Second-order bounds on the kinetic energy of NH₂CHCHCHCHCHCHNH₂

C₆H₁₀N₂ is the planar all-trans zigzag NH₂–CH–CH–CH–CH–CH–CH–NH₂, numbered 1 to 8 in that order. Its chain bonds lie in the yz plane at ±30° to +y, with the even atoms towards +z, and all its angles are 120°. Its bonds, and their symmetric copies, are N1–C2 = 1.38, C2–C3 = 1.37, C3–C4 = 1.45, C4–C5 = 1.37, N–H = 1.01 and C–H = 1.09 Å. Ĥ is the Coulomb Hamiltonian of 10 π electrons (50 more are frozen) in 8 orbitals: π₁² π₂² π₃² π₄² π₅² of Hartree–Fock (RHF) in cc-pVDZ, and the 3 virtual π combinations closest to the STO-3G space. Its rounded integrals define a finite-basis problem, not the continuum one. Energies are in Eh, with totals counted from E(RHF) = −341.883 Eh. The Fock levels are π₁ −0.491 (24% each on N1 and N8), π₂ −0.485 (30% each on N1 and N8), π₃ −0.404 (28% each on C4 and C5), π₄ −0.312 (25% each on C3 and C6), π₅ −0.208 (15% each on C4 and C5), π₆ 0.223 (22% each on C2 and C7), π₇ 0.347 (23% each on C2 and C7) and π₈ 0.440 (26% each on C4 and C5). Percentages are uncertified weights of orbitals on atoms and, below, of vectors in excitations i → a of the RHF determinant (only the largest are listed).

ψ is the lowest of 600 ¹Ag states (in C₂h), and A is the kinetic energy, ½Σp² over the 10 active electrons (in Eh). Operators are projected on these states. Enclose ⟨A⟩ in ψ with a width quadratic in the error of the trial states φ: the normalized Møller–Plesset wavefunctions through a given order. A sharp floor under the second level may be used. Bounds are rounded outwards. Widths are taken from the printed bounds; other table entries, intermediate steps and diagnostics use unrounded values.

As exceptions, shares of the width and ratios quoted in the text come from the printed numbers. The bound s on the sine of φ's angle to ψ is rounded up.

The one-electron matrix of A has the rounded eigenvalues 0.901, 0.97, 1.087, 1.443, 1.569, 2.095, 2.274, 2.346. Filling the unrounded ones from either end with 5 pairs gives A₋ = 11.93 ≤ A ≤ A₊ = 19.46. The second ¹Ag level (25% π₅² → π₆²), rounded down, is β = 0.204. A verified Cholesky factorization of Ĥ − β plus a rank-one term proves that only ψ lies below it (this step needs the whole matrix, and is not timed below). Let E and a be the means in φ, r = (Ĥ − E)φ, σ = ‖r‖ and f = (A − a)φ. By Temple and Eckart, the sine of φ's angle to ψ is at most s = σ/√(σ² + (β − E)²).

For x ⊥ φ, subtracting [Ĥ, |x⟩⟨φ| − |φ⟩⟨x|] from A leaves ⟨A⟩ unchanged since ψ is an eigenstate (the hypervirial theorem). In φ, the mean becomes a′ = a − 2⟨r, x⟩ and the spread ρ = ‖f − Kx‖, where K is Ĥ − E projected off φ. Splitting ψ along and across φ then puts ⟨A⟩ between a′ ∓ 2sρ + s²(A∓ − a′ ∓ 2σ‖x‖), and solving Kx ≈ f removes the term linear in s.

Order 4 has E = −0.0714 and σ = 0.01699, so s = 0.01699/√(0.01699² + 0.2754²) ≈ 0.0616. It has a = 12.5225, ‖f‖ = 0.7890 and ⟨r, f⟩ = −0.00625. On f, K has mean 0.64076 and root mean square 0.69517, so the best multiple is x = (0.64076/0.69517²) f = 1.33 f, with ρ = 0.7890×√(1 − (0.64076/0.69517)²) ≈ 0.306. With x minimizing ρ among m vectors f, Kf, …:
m | ms | ρ | ‖x‖ | a′ | 2sρ | lower | upper
0 | – | 0.789 | 0 | 12.5225 | 0.0972 | 12.42 | 12.65
1 | 5 | 0.306 | 1.05 | 12.5390 | 0.0377 | 12.49 | 12.61
2 | 16 | 0.142 | 1.36 | 12.5449 | 0.0175 | 12.524 | 12.589
4 | 28 | 0.0332 | 1.52 | 12.5456 | 0.00409 | 12.538 | 12.577
8 | 42 | 0.00327 | 1.54 | 12.5458 | 0.000402 | 12.542 | 12.573
16 | 61 | 5.62×10⁻⁵ | 1.54 | 12.5457 | 6.92×10⁻⁶ | 12.543 | 12.573

At m = 8 the bounds are 12.5458 − 0.000402 − 0.00379×(0.616 + 0.052) and 12.5458 + 0.000402 + 0.00379×(6.914 + 0.052). The two terms in ρ are then 2.6% of the width, against 85% at m = 0. The last x is 28% π₄ → π₆, 7.9% π₂ → π₆ and 7.4% π₃ → π₇, and its largest contributions to a′ − a are 0.0019 (π₅² → π₆²), 0.0016 (π₄ π₅ → π₆ π₇) and 0.0013 (π₃ π₅ → π₆ π₈).

Diagonalization gives 12.54709, from which these errors are counted. Each row uses the first m within 15% of its best width (before clipping to A's range), and the last column divides its width by 0.224, the distance from RHF's 12.323 to the uncertified true 12.547 (A₋ or A₊ marks a bound no better than that):
φ | dimension | σ | s | error of a | of the last a′ | width at m = 0 | m used | lower | upper | relative width
RHF | 1 | 0.231 | 0.750 | −0.22 | −0.21 | 5.2 | 1 | A₋ | 17.0 | 23
order 1 | 72 | 0.103 | 0.369 | −0.16 | −0.049 | 1.9 | 4 | 12.3 | 13.6 | 5.8
order 2 | 461 | 0.0542 | 0.196 | −0.093 | −0.014 | 0.85 | 4 | 12.48 | 12.82 | 1.5
order 3 | 600 | 0.0303 | 0.110 | −0.049 | −0.0043 | 0.43 | 8 | 12.533 | 12.628 | 0.42
order 4 | 600 | 0.0170 | 0.0616 | −0.025 | −0.0013 | 0.23 | 8 | 12.542 | 12.573 | 0.14
order 6 | 600 | 0.00511 | 0.0186 | −0.0052 | −0.00013 | 0.064 | 8 | 12.5466 | 12.5495 | 0.013
order 8 | 600 | 0.00147 | 0.00534 | −0.00076 | −1.3×10⁻⁵ | 0.019 | 16 | 12.54705 | 12.54728 | 0.0010

From order 1 to order 8, s falls 69-fold, the plain width 100-fold and the corrected one 5700-fold. The RHF value, 12.322629, is first excluded by order 2, and order 8 proves that correlation in this space raises ⟨A⟩ by 0.22442 to 0.22466 Eh. Of the uncertified shift, 0.224, changes of occupation (chiefly π₄ −0.045, π₅ −0.093, π₆ +0.099, π₇ +0.061 and π₈ +0.045) supply 0.181. The other 0.043 is off-diagonal, A_pq times the density matrix, with its largest terms from π₂–π₄ (2×0.297×0.0224 ≈ 0.013), π₄–π₆ (2×0.189×0.0308 ≈ 0.012) and π₁–π₃ (2×0.253×0.0160 ≈ 0.0081).

Changing C4–C5 from 1.37 Å, with new orbitals, order 8 gives:
C4–C5 | RHF | range | s | m | ρ | a′ | lower | upper
1.20 Å | 12.47 | [12.09, 19.67] | 0.0035 | 16 | 3.3×10⁻⁵ | 12.662448 | 12.662441 | 12.662531
1.50 Å | 12.25 | [11.86, 19.33] | 0.0073 | 16 | 6.1×10⁻⁵ | 12.50373 | 12.50369 | 12.50409
1.60 Å | 12.21 | [11.81, 19.25] | 0.0090 | 16 | 8.2×10⁻⁵ | 12.49167 | 12.49161 | 12.49222

So ⟨A⟩ falls at each step from 1.20 Å to 1.60 Å.